Concavity in a coupling for the Bose–Hubbard model on an octahedron

The bonds ⟨ij⟩ are 1–2, 1–3, 1–4, 1–5, 2–3, 2–4, 2–6, 3–5, 3–6, 4–5, 4–6, 5–6. N bosons have H = −Σ t(bᵢ†bⱼ + bⱼ†bᵢ) + Σ U nᵢ(nᵢ − 1)/2. Bound the lowest eigenvalue E(U) over the whole range given, and at its midpoint the ground-state mean O of dH/dU, which is Σ nᵢ(nᵢ − 1)/2.
  (a) N = 3; t = 1; −3 ≤ U ≤ 1
  (b) N = 3; t = 1; 2 ≤ U ≤ 4
  (c) N = 3; t = 1; 1 ≤ U ≤ 3
  (d) N = 3; t = 1; 9 ≤ U ≤ 15

Bounds are rounded outwards (lower ones down, upper ones up). Percentages come from the rounded numbers as printed.

(a) Use the symmetric wavefunction ψ of the N positions, labelled by the sites' occupations. A hop from a site with n bosons then carries a factor n. No off-diagonal element is positive, so by Perron–Frobenius some ground state is nonnegative and has every symmetry. Up to the site permutations (1 2 3 6 5 4), (1 6) and (1 2 6 5), the amplitudes (with their weights) are ψ₁ on 300000 (6), ψ₂ on 210000 (72), ψ₃ on 200001 (18), ψ₄ on 111000 (48), ψ₅ on 110010 (72). The weight w counts the configurations that share an amplitude, times N!/Π nᵢ!. H is symmetric for the squared norm Σ wψ², and ⟨H⟩ = Σ wψ(Hψ)/Σ wψ². On the amplitudes, H acts as
  (Hψ)₁ = 3Uψ₁ − 12ψ₂
  (Hψ)₂ = −ψ₁ + (−4 + U)ψ₂ − ψ₃ − 4ψ₄ − 2ψ₅
  (Hψ)₃ = −4ψ₂ + Uψ₃ − 8ψ₅
  (Hψ)₄ = −6ψ₂ − 6ψ₅
  (Hψ)₅ = −2ψ₂ − 2ψ₃ − 4ψ₄ − 4ψ₅

For any positive ψ, the lowest level is a weighted average of the entry-by-entry ratios Hψ/ψ, as the overlap of ψ with that nonnegative ground state shows. So the least ratio is a lower bound (Barta). Barta's bound at the two ends:
  at U = −3, ψ = (37, 16, 13, 11, 10) gives Hψ = (−525, −226, −183, −156, −142) and E ≥ −71/5 = −14.2
  at U = 1, ψ = (39, 47, 49, 52, 53) gives Hψ = (−447, −543, −563, −600, −612) and E ≥ −543/47 ≥ −11.56
A minimum of linear functions is concave, so in between E lies above the chord through these bounds: E ≥ −12.22 + 0.66U.

The trial state (14, 11, 11, 10, 10) gives
  E ≤ [−11088 − 102168 − 24552 − 60480 − 89280 + (3528 + 8712 + 2178)U]/(1176 + 8712 + 2178 + 4800 + 7200) = (−287568 + 14418U)/24066,
so −12.880 ≤ E(−1) ≤ −12.54. The midpoint's ground state is a trial state at both ends, so E(midpoint ± s) ≤ E(midpoint) ± sO. Thus (−11.56 + 12.54)/2 ≤ O ≤ (−12.54 + 14.2)/2, or 0.490 ≤ O ≤ 0.830. Numerically (uncertified) E(−1) ≈ −12.551 and O ≈ 0.609, so the range is 56% of |O|.

(b) Now
  (Hψ)₁ = 3Uψ₁ − 12ψ₂
  (Hψ)₂ = −ψ₁ + (−4 + U)ψ₂ − ψ₃ − 4ψ₄ − 2ψ₅
  (Hψ)₃ = −4ψ₂ + Uψ₃ − 8ψ₅
  (Hψ)₄ = −6ψ₂ − 6ψ₅
  (Hψ)₅ = −2ψ₂ − 2ψ₃ − 4ψ₄ − 4ψ₅

Barta's bound at the two ends:
  at U = 2, ψ = (30, 42, 45, 51, 53) gives Hψ = (−324, −469, −502, −570, −590) and E ≥ −190/17 ≥ −11.18
  at U = 4, ψ = (19, 34, 38, 49, 52) gives Hψ = (−180, −357, −400, −516, −548) and E ≥ −137/13 ≥ −10.54
The chord gives E ≥ −11.82 + 0.32U.

The trial state (6, 10, 11, 13, 14) gives
  E ≤ [−4320 − 98640 − 30096 − 89856 − 151200 + (648 + 7200 + 2178)U]/(216 + 7200 + 2178 + 8112 + 14112) = (−374112 + 10026U)/31818,
so −10.860 ≤ E(3) ≤ −10.81. The ends then give (−10.54 + 10.81) ≤ O ≤ (−10.81 + 11.18), or 0.270 ≤ O ≤ 0.370. Numerically E(3) ≈ −10.814 and O ≈ 0.312, so the range is 32% of |O|.

(c) Now
  (Hψ)₁ = 3Uψ₁ − 12ψ₂
  (Hψ)₂ = −ψ₁ + (−4 + U)ψ₂ − ψ₃ − 4ψ₄ − 2ψ₅
  (Hψ)₃ = −4ψ₂ + Uψ₃ − 8ψ₅
  (Hψ)₄ = −6ψ₂ − 6ψ₅
  (Hψ)₅ = −2ψ₂ − 2ψ₃ − 4ψ₄ − 4ψ₅

Barta's bound at the two ends:
  at U = 1, ψ = (39, 47, 49, 52, 53) gives Hψ = (−447, −543, −563, −600, −612) and E ≥ −543/47 ≥ −11.56
  at U = 3, ψ = (19, 31, 34, 41, 43) gives Hψ = (−201, −334, −366, −444, −466) and E ≥ −466/43 ≥ −10.84
The chord gives E ≥ −11.92 + 0.36U.

The trial state (8, 12, 13, 14, 15) gives
  E ≤ [−6912 − 133920 − 39312 − 108864 − 179280 + (1152 + 10368 + 3042)U]/(384 + 10368 + 3042 + 9408 + 16200) = (−468288 + 14562U)/39402,
so −11.200 ≤ E(2) ≤ −11.14. The ends then give (−10.84 + 11.14) ≤ O ≤ (−11.14 + 11.56), or 0.300 ≤ O ≤ 0.420. Numerically E(2) ≈ −11.150 and O ≈ 0.361, so the range is 33% of |O|.

(d) Now
  (Hψ)₁ = 3Uψ₁ − 12ψ₂
  (Hψ)₂ = −ψ₁ + (−4 + U)ψ₂ − ψ₃ − 4ψ₄ − 2ψ₅
  (Hψ)₃ = −4ψ₂ + Uψ₃ − 8ψ₅
  (Hψ)₄ = −6ψ₂ − 6ψ₅
  (Hψ)₅ = −2ψ₂ − 2ψ₃ − 4ψ₄ − 4ψ₅

Barta's bound at the two ends:
  at U = 9, ψ = (8, 23, 28, 48, 53) gives Hψ = (−60, −219, −264, −456, −506) and E ≥ −506/53 ≥ −9.55
  at U = 15, ψ = (3, 10, 13, 29, 33) gives Hψ = (15, −88, −109, −258, −294) and E ≥ −98/11 ≥ −8.91
The chord gives E ≥ −10.504 + 0.106U, with its left end kept and its slope rounded down.

The trial state (1, 4, 5, 10, 11) gives
  E ≤ [−288 − 24192 − 9360 − 43200 − 80784 + (18 + 1152 + 450)U]/(6 + 1152 + 450 + 4800 + 8712) = (−157824 + 1620U)/15120,
so −9.232 ≤ E(12) ≤ −9.15. The ends then give (−8.91 + 9.15)/3 ≤ O ≤ (−9.15 + 9.55)/3, or 0.080 ≤ O ≤ 0.134. Numerically E(12) ≈ −9.154 and O ≈ 0.105, so the range is 51% of |O|.